Eight impenetrable particles of unequal masses

Point particles of masses 1, 2, 1, 2, 2, 2, 1 and 2 keep that order in a hard box of length 1. H = −Σ(1/mᵢ)∂ᵢ², and ψ vanishes at every contact, so this is a billiard in an 8-simplex. Bound its ground energy E, in units of π².

Bounds are rounded outwards (lower ones down, upper ones up). Percentages come from the printed bounds.

Equal masses m are free fermions with E = 204/m, and adding mass lowers E, so 102 ≤ E ≤ 204.

Let s₀, …, s₈ be the gaps. Their product φ is positive, and its local energy Hφ/φ, whose minimum is a lower bound (Barta), is 2/(s₀s₁) + 1/(s₁s₂) + 2/(s₂s₃) + 1/(s₃s₄) + 1/(s₄s₅) + 1/(s₅s₆) + 2/(s₆s₇) + 1/(s₇s₈). Apply AM–GM with the weights (8, 3, 7, 4, 5, 4, 6, 6)/43. The resulting monomial is least at s = (8, 11, 10, 11, 9, 9, 10, 12, 6)/86, so π²E ≥ 8×43³/(6¹⁵·7⁷·8²⁴·9¹⁸·10²⁵·11²²·12¹⁸)^(1/43), or E ≥ 85.25.

Dropping the kinetic energy of every (k + 1)-th particle turns it into a wall that may stand anywhere. A block between walls costs e/length², and by Hölder the blocks together cost at least (Σ∛e)³. Unequal blocks are triangles and tetrahedra, certified by finite elements. Their e and all cube roots are rounded down.

k | frozen particles | blocks' masses and e | cost
1 | 1, 3, 5, 7 | (2) 1/2; (2) 1/2; (2) 1/2; (2) 1/2 | (0.793 + 0.793 + 0.793 + 0.793)³ ≥ 31.91
1 | 2, 4, 6, 8 | (1) 1; (1) 1; (2) 1/2; (1) 1 | (1 + 1 + 0.793 + 1)³ ≥ 54.56
2 | 1, 4, 7 | (2, 1) 3.643; (2, 2) 5/2; (2) 1/2 | (1.538 + 1.357 + 0.793)³ ≥ 50.16
2 | 2, 5, 8 | (1) 1; (1, 2) 3.643; (2, 1) 3.643 | (1 + 1.538 + 1.538)³ ≥ 67.71
2 | 3, 6 | (1, 2) 3.643; (2, 2) 5/2; (1, 2) 3.643 | (1.538 + 1.357 + 1.538)³ ≥ 87.11
3 | 1, 5 | (2, 1, 2) 8.892; (2, 1, 2) 8.892 | (2.071 + 2.071)³ ≥ 71.06
3 | 2, 6 | (1) 1; (1, 2, 2) 9.163; (1, 2) 3.643 | (1 + 2.092 + 1.538)³ ≥ 99.25
3 | 3, 7 | (1, 2) 3.643; (2, 2, 2) 7; (2) 1/2 | (1.538 + 1.912 + 0.793)³ ≥ 76.38
3 | 4, 8 | (1, 2, 1) 11.72; (2, 2, 1) 9.163 | (2.271 + 2.092)³ ≥ 83.05

Each particle moves in k of its k + 1 rows, so E ≥ 31.91 + 54.56 ≥ 86.47, E ≥ (50.16 + 67.71 + 87.11)/2 ≥ 102.4 and E ≥ (71.06 + 99.25 + 76.38 + 83.05)/3 ≥ 109.9. From above, try Πsᵃ, with a power a for each gap.

gap | adjacent Σ1/m | a | Σ(1/m)/(2a − 1) | mean s
s₀ | 1 | 5/4 | 2/3 | 3.5/33.5 = 0.104
s₁ | 1 + 1/2 = 3/2 | 3/2 | 3/4 | 4/33.5 = 0.119
s₂ | 1/2 + 1 = 3/2 | 3/2 | 3/4 | 4/33.5 = 0.119
s₃ | 1 + 1/2 = 3/2 | 3/2 | 3/4 | 4/33.5 = 0.119
s₄ | 1/2 + 1/2 = 1 | 5/4 | 2/3 | 3.5/33.5 = 0.104
s₅ | 1/2 + 1/2 = 1 | 5/4 | 2/3 | 3.5/33.5 = 0.104
s₆ | 1/2 + 1 = 3/2 | 3/2 | 3/4 | 4/33.5 = 0.119
s₇ | 1 + 1/2 = 3/2 | 3/2 | 3/4 | 4/33.5 = 0.119
s₈ | 1/2 | 1 | 1/2 | 3/33.5 = 0.090

With Σ(2a + 1) = 33.5 and the fourth column's sum, Dirichlet's integral gives π²E ≤ 32.5×31.5×(25/4)/4. A polynomial factor improves on it:

degree | terms | E ≤ | excess over 109.9 | time
0 | 1 | 162.1 | 47% | 4 ms
1 | 9 | 162.0 | 47% | 4 ms
2 | 45 | 148.3 | 35% | 7 ms
3 | 165 | 145.7 | 33% | 30 ms

So 109.9 ≤ E ≤ 145.7, where the lower bound is that of k = 3. The last trial state has the mean gaps (0.103, 0.119, 0.121, 0.121, 0.106, 0.106, 0.120, 0.120, 0.084).